A contact force in a quadratic-plus-quartic potential

A particle on the line has H = −d²/dx² − δ(x) + V with V = x⁴/4 − x²/4 (ħ²/2m = 1). Enclose its lowest energy E₀.

Bounds are rounded outwards (lower ones down, upper ones up). Gaps and percentages come from the rounded numbers as printed.

The ground state is even, so work on x > 0. The energy is ∫(ψ′² + Vψ²) − (1/2)ψ(0)². Completing the square with any W gives ∫((ψ′ + Wψ)² + Uψ²), with U = V + W′ − W², plus a boundary term. The boundary term is (W(0) − 1/2)ψ(0)², so W(0) = 1/2 gives E₀ ≥ inf U.

For W = 1/2, U = x⁴/4 − x²/4 − 1/4, and
  U + 5/16 = x⁴/4 − x²/4 + 1/16 = (1/4)(x² − 1/2)² ≥ 0
so E₀ ≥ −5/16 > −0.313.

With W = 1/2 + ax + bx², inf U is largest near a = 0.115 and b = 0.257. For W = 1/2 + 7x/64 + x²/4, U = x⁴/4 − x²/4 + x/2 + 7/64 − (x⁴/16 + 7x³/128 + 1073x²/4096 + 7x/64 + 1/4), and
  U + 9/64 = 3x⁴/16 − 7x³/128 − 2097x²/4096 + 25x/64 = x(x − 1)²(3x/16 + 25/128) + (1/8)x(x − 5/4)² + 15x²/4096 ≥ 0
so E₀ ≥ −9/64 > −0.141.

Upper bound. In this form of the energy a trial state needs no condition at 0. Take ψ = (1 + 4x/3)φ with φ = e^(−5x/3), so that ψ′/φ = −20x/9 − 1/3. Averaging over the normalized φ², ⟨xⁿ⁺¹⟩/⟨xⁿ⟩ = 3(n + 1)/10, so ⟨x⟩ = 3/10, ⟨x²⟩ = 9/50, ⟨x³⟩ = 81/500, ⟨x⁴⟩ = 243/1250, ⟨x⁵⟩ = 729/2500 and ⟨x⁶⟩ = 6561/12500. Then
  norm = ⟨16x²/9 + 8x/3 + 1⟩ = 8/25 + 4/5 + 1 = 53/25
  kinetic = ⟨400x²/81 + 40x/27 + 1/9⟩ = 8/9 + 4/9 + 1/9 = 13/9
  potential = ⟨4x⁶/9 + 2x⁵/3 − 7x⁴/36 − 2x³/3 − x²/4⟩ = 729/3125 + 243/1250 − 189/5000 − 27/250 − 9/200 = 2961/12500
Also ψ(0)²/∫φ² = 10/3, so E₀ ≤ (13/9 + 2961/12500 − 5/3)/(53/25) = 1649/238500 < 0.007.

Take ψ = (1 + 2x + 3x²)φ with φ = e^(−5x/2), so that ψ′/φ = −15x²/2 + x − 1/2. Averaging over the normalized φ², ⟨xⁿ⁺¹⟩/⟨xⁿ⟩ = (n + 1)/5, so ⟨x⟩ = 1/5, ⟨x²⟩ = 2/25, ⟨x³⟩ = 6/125, ⟨x⁴⟩ = 24/625, ⟨x⁵⟩ = 24/625, ⟨x⁶⟩ = 144/3125, ⟨x⁷⟩ = 1008/15625 and ⟨x⁸⟩ = 8064/78125. Then
  norm = ⟨9x⁴ + 12x³ + 10x² + 4x + 1⟩ = 216/625 + 72/125 + 4/5 + 4/5 + 1 = 2201/625
  kinetic = ⟨225x⁴/4 − 15x³ + 17x²/2 − x + 1/4⟩ = 54/25 − 18/25 + 17/25 − 1/5 + 1/4 = 217/100
  potential = ⟨9x⁸/4 + 3x⁷ + x⁶/4 − 2x⁵ − 9x⁴/4 − x³ − x²/4⟩ = 18144/78125 + 3024/15625 + 36/3125 − 48/625 − 54/625 − 6/125 − 1/50 = 32203/156250
Also ψ(0)²/∫φ² = 5, so E₀ ≤ (217/100 + 32203/156250 − 5/2)/(2201/625) = −1249/35500 < −0.035.

So −0.141 ≤ E₀ ≤ −0.035, a gap of 43% of the height above the sum of min V and the bare contact level (0.249). Numerically (uncertified) E₀ ≈ −0.0634. On the same scale the lower bounds −0.313 and −0.141 miss it by 100% and 31%, and the upper bounds 0.007 and −0.035 by 28% and 11%.